A ladder of bounds on the lowest ¹Σ⁺, ³Σ⁺ and ³Π levels of He₂H₂⁴⁺ (line with spacings R, 2R/3 and R, R = 1.5 bohr)

Two electrons move in the continuum around fixed nuclei: He(1), H(1), He(2) and H(2) lie on a line in that order, with spacings R, 2R/3 and R, where R = 1.5. In atomic units Ĥ = h₁ + h₂ + 1/r₁₂, with h = −∇²/2 − 2/r_He(1) − 1/r_H(1) − 2/r_He(2) − 1/r_H(2). Energies omit the nuclear repulsion, 2/1 + 2·2/1.5 + 1/2.5 + 4/2.5 + 2/4 ≈ 7.167. The point group is C∞v, of whose rotations about the z axis only multiples of 45° are used to sort the states. In each of the sectors ¹Σ⁺ (totally symmetric), ³Σ⁺ and ³Π (transforming like x), the levels are E₀ ≤ E₁ ≤ …, with each multiplet counted once. Enclose E₀.

Bounds are rounded outwards (lower ones and ρ down, upper ones up). Percentage gaps come from the printed numbers.

The simplest bound unites the centres. With the hydrogen-like g_A = −∇²/2 − 6/r_A, h = (1/3)g_He(1) + (1/6)g_H(1) + (1/3)g_He(2) + (1/6)g_H(2), so dropping the repulsion and filling each g's shells gives at least −36 for singlets (1s²) and −22.5 for triplets (1s 2s). The states of h below −1.25 are counted by the eigenvalues above 1 of its Birman–Schwinger kernel. Expanding that in 1540 Sturmians, with a bound on the rest, shows that eigenvalue number 16 is at most 0.972, so there are only 15: 7×σ + 3×π + δ. Gaussian orbitals |i⟩ approximate those, and 3×π + 5×σ + δ more allow for correlation. Bounds on their residuals prove h ≥ Σ eᵢ|i⟩⟨i| − 1.25(1 − P), where P projects on all 28. These are the main ones used below, with their radius about the centre of charge, their mean inverse distance from each kind of centre (which shows where they sit) and their e:

orbital | √⟨r²⟩ | ⟨1/r_He(1)⟩ | ⟨1/r_H(1)⟩ | ⟨1/r_He(2)⟩ | ⟨1/r_H(2)⟩ | e
1σ | 1.01 | 0.49 | 1.19 | 1.91 | 0.59 | −4.533
2σ | 1.73 | 1.80 | 0.77 | 0.61 | 0.32 | −3.775
3σ | 1.74 | 0.74 | 1.01 | 0.83 | 0.77 | −2.754
1π | 1.74 | 0.48 | 0.71 | 0.70 | 0.43 | −2.319
4σ | 2.2 | 0.49 | 0.61 | 0.89 | 0.84 | −2.162
2π | 2.3 | 0.55 | 0.51 | 0.51 | 0.41 | −1.774
3π | 3.3 | 0.34 | 0.43 | 0.43 | 0.38 | −1.327

¹Σ⁺ has 12·13/2 (σ⊗σ) + 6·7/2 (π⊗π) + 2·3/2 (δ⊗δ) = 102 configurations. ³Σ⁺ has 12·11/2 (σ⊗σ) + 6·5/2 (π⊗π) + 2·1/2 (δ⊗δ) = 82 configurations. ³Π has 12·6 (σ⊗π) + 6·2 (π⊗δ) = 84 configurations. Without repulsion a configuration has its bare energy, the sum of its e. A state with an electron outside P is only known to lie above −4.533 − 1.25 = −5.783, a ceiling on every bound from these orbitals. Bazley's projection restores part of the repulsion: by Cauchy–Schwarz, 1/r₁₂ is at least the operator that is (Q r₁₂ Q)⁻¹ on a set Q of configurations and 0 elsewhere, so that replacement lowers every level.

Alone in Q, a configuration is lifted by 1/⟨r₁₂⟩, which is less than its true ⟨1/r₁₂⟩, while the others stay at their bare energies. The lowest few are:

sector | configuration | bare | ⟨r₁₂⟩ | bare + 1/⟨r₁₂⟩ | ⟨1/r₁₂⟩
¹Σ⁺ | (1σ)² | −4.533 − 4.533 = −9.066 | 1.126 | −8.18 | 1.22
¹Σ⁺ | 1σ 2σ | −4.533 − 3.775 = −8.308 | 2.006 | −7.81 | 0.682
¹Σ⁺ | (2σ)² | −3.775 − 3.775 = −7.550 | 1.367 | −6.82 | 1.10
¹Σ⁺ | 1σ 3σ | −4.533 − 2.754 = −7.287 | 1.625 | −6.67 | 0.887
³Σ⁺ | 1σ 2σ | −4.533 − 3.775 = −8.308 | 2.309 | −7.87 | 0.484
³Σ⁺ | 1σ 3σ | −4.533 − 2.754 = −7.287 | 1.859 | −6.75 | 0.638
³Σ⁺ | 1σ 4σ | −4.533 − 2.162 = −6.695 | 2.106 | −6.22 | 0.560
³Σ⁺ | 2σ 3σ | −3.775 − 2.754 = −6.529 | 2.587 | −6.14 | 0.494
³Π | 1σ 1π | −4.533 − 2.319 = −6.852 | 1.934 | −6.33 | 0.608
³Π | 1σ 2π | −4.533 − 1.774 = −6.307 | 2.453 | −5.90 | 0.480
³Π | 2σ 1π | −3.775 − 2.319 = −6.094 | 2.365 | −5.67 | 0.490
³Π | 1σ 3π | −4.533 − 1.327 = −5.860 | 3.113 | −5.54 | 0.400

With Q made of all configurations of the lowest orbitals (25 s in all), each sector's first two levels are bounded as follows:

orbitals | size of Q in ¹Σ⁺ | E₀ ≥ | E₁ ≥ | size of Q in ³Σ⁺ | E₀ ≥ | E₁ ≥ | size of Q in ³Π | E₀ ≥ | E₁ ≥
1 | 1 | −8.308 | −8.178 | 0 | −8.308 | −7.287 | 0 | −6.852 | −6.307
2 | 3 | −8.183 | −7.736 | 1 | −7.875 | −7.287 | 0 | −6.852 | −6.307
3 | 6 | −8.170 | −7.724 | 3 | −7.858 | −6.739 | 0 | −6.852 | −6.307
5 | 7 | −8.164 | −7.723 | 3 | −7.858 | −6.739 | 3 | −6.334 | −6.307
8 | 13 | −8.149 | −7.693 | 7 | −7.854 | −6.724 | 8 | −6.326 | −5.890
15 | 35 | −8.140 | −7.689 | 24 | −7.850 | −6.712 | 24 | −6.311 | −5.886
21 | 61 | −8.117 | −7.664 | 46 | −7.847 | −6.705 | 50 | −6.305 | −5.865
28 | 102 | −8.101 | −7.651 | 82 | −7.843 | −6.688 | 84 | −6.292 | −5.863

For a normalized ψ of K symmetrized correlated Gaussians, λ = ⟨Ĥ⟩ is an upper bound and r = (Ĥ − λ)ψ is the residual. If λ < ρ ≤ E₁, then (Ĥ − E₀)(Ĥ − ρ) ≥ 0, which gives Temple's E₀ ≥ λ − ‖r‖²/(ρ − λ). Even with half its kinetic energy, h is certified to stay above −7.3. So with T the electrons' kinetic energy and any s > 0, Ĥ + c ≥ (T + s)/2 for c = 14.6 + s/2. Dividing the product by Ĥ + c discounts the residual's short wavelengths, and gives the weighted bound E₀ ≥ λ − μ(ρ + c)/(ρ − λ) for a certified μ ≥ 2⟨r|(T + s)⁻¹|r⟩. Both norms are rounded up far enough to cover the rounding of λ.

¹Σ⁺ has ρ = −7.651, s = 2 and c = 15.6:

K | λ | ‖r‖² | μ | Temple's bound | weighted bound | seconds
4 | −7.871 | 7.63 | 0.343 | −42.6 | −20.265 | 0.3
8 | −7.989 | 5.46 | 0.138 | −24.2 | −11.235 | 0.6
16 | −8.040 | 3.79 | 0.0453 | −17.79 | −8.966 | 1.2
32 | −8.057 | 2.42 | 0.0117 | −14.02 | −8.287 | 2.2
64 | −8.0615 | 1.11 | 0.00184 | −10.77 | −8.0972 | 6.1
128 | −8.06220 | 0.436 | 0.000187 | −9.13 | −8.06582 | 17
256 | −8.062269 | 0.151 | 1.79×10⁻⁵ | −8.430 | −8.062615 | 61

In the last row ρ − λ = 0.411269, so the weighted bound subtracts 1.79×10⁻⁵·7.949/0.411269 ≤ 0.000346.

³Σ⁺ has ρ = −6.688, s = 5 and c = 17.1:

K | λ | ‖r‖² | μ | Temple's bound | weighted bound | seconds
4 | −7.708 | 8.17 | 0.180 | −15.72 | −9.546 | 0.2
8 | −7.797 | 6.45 | 0.0686 | −13.62 | −8.442 | 0.5
16 | −7.826 | 4.10 | 0.0212 | −11.43 | −8.020 | 1.0
32 | −7.8350 | 1.85 | 0.00433 | −9.45 | −7.8744 | 2.2
64 | −7.83681 | 1.01 | 0.000726 | −8.716 | −7.84339 | 5.4
128 | −7.837089 | 0.337 | 6.91×10⁻⁵ | −8.131 | −7.837716 | 16
256 | −7.8371143 | 0.144 | 6.97×10⁻⁶ | −7.963 | −7.8371775 | 61

In the last row ρ − λ = 1.1491143, so the weighted bound subtracts 6.97×10⁻⁶·10.412/1.1491143 ≤ 0.0000632.

³Π has ρ = −5.863, s = 5 and c = 17.1 (its Gaussians also reach ³Φ, which Bazley's bound puts above −5.783):

K | λ | ‖r‖² | μ | Temple's bound | weighted bound | seconds
4 | −6.179 | 4.17 | 0.117 | −19.4 | −10.340 | 0.4
8 | −6.246 | 2.90 | 0.0476 | −13.82 | −7.643 | 0.8
16 | −6.271 | 1.80 | 0.0161 | −10.69 | −6.715 | 1.8
32 | −6.279 | 0.927 | 0.00434 | −8.51 | −6.397 | 4.0
64 | −6.2819 | 0.546 | 0.000858 | −7.59 | −6.3050 | 10
128 | −6.28227 | 0.211 | 0.000162 | −6.786 | −6.28662 | 30
256 | −6.282332 | 0.0993 | 3.36×10⁻⁵ | −6.520 | −6.283233 | 110

In the last row ρ − λ = 0.419332, so the weighted bound subtracts 3.36×10⁻⁵·11.237/0.419332 ≤ 0.000901.

Here are the lower bounds together. In brackets is each one's gap to the best upper bound, relative to the ionization energy (the ion's ground energy, from a separate trial function, less this level's upper bound: −4.532 + 8.062 = 3.530 for ¹Σ⁺, −4.532 + 7.837 = 3.305 for ³Σ⁺, −4.532 + 6.282 = 1.750 for ³Π).

method | ¹Σ⁺ | ³Σ⁺ | ³Π
united centres | −36 (791%) | −22.5 (444%) | −22.5 (927%)
bare | −9.066 (28%) | −8.308 (14%) | −6.852 (33%)
Bazley, one configuration | −8.308 (7.0%) | −7.875 (1.1%) | −6.335 (3.0%)
Bazley, 28 orbitals | −8.101 (1.1%) | −7.843 (0.18%) | −6.292 (0.55%)
Temple | −8.430 (10%) | −7.963 (3.8%) | −6.520 (14%)
weighted | −8.062615 (0.0098%) | −7.8371775 (0.0019%) | −6.283233 (0.051%)
E₀ ∈ | [−8.062615, −8.062269] | [−7.8371775, −7.8371143] | [−6.283233, −6.282332]

³Σ⁺ − ¹Σ⁺ is in [0.2250915, 0.2255007], and the first row whose bound on ³Σ⁺ proves that order is "Bazley, one configuration". ³Π − ¹Σ⁺ is in [1.779036, 1.780283], and the first row whose bound on ³Π proves that order is "bare". Adding at least 7.166 for the centres puts ¹Σ⁺ above −0.897, at least 3.103 above separated ground-state He⁺ + He⁺ + H⁺ + H⁺ (−2 − 2 = −4). Adding at least 7.166 for the centres puts ³Σ⁺ above −0.672, at least 3.328 above separated ground-state He⁺ + He⁺ + H⁺ + H⁺. The lowest triplet is ³Σ⁺, as the same methods give ³Π ≥ −6.283233 and at least −5.783 in every other sector. The last trial functions have these means, which are not bounds (Σ runs over the electrons, and equivalent centres are averaged):

state | kinetic energy | r₁₂ | 1/r₁₂ | Σ1/r_He(1) | Σ1/r_H(1) | Σ1/r_He(2) | Σ1/r_H(2)
¹Σ⁺ | 3.453 | 1.78 | 0.756 | 1.600 | 2.215 | 2.913 | 1.030
³Σ⁺ | 4.192 | 2.42 | 0.453 | 2.354 | 1.862 | 2.498 | 0.916
³Π | 2.902 | 2.21 | 0.527 | 1.005 | 1.813 | 2.455 | 0.977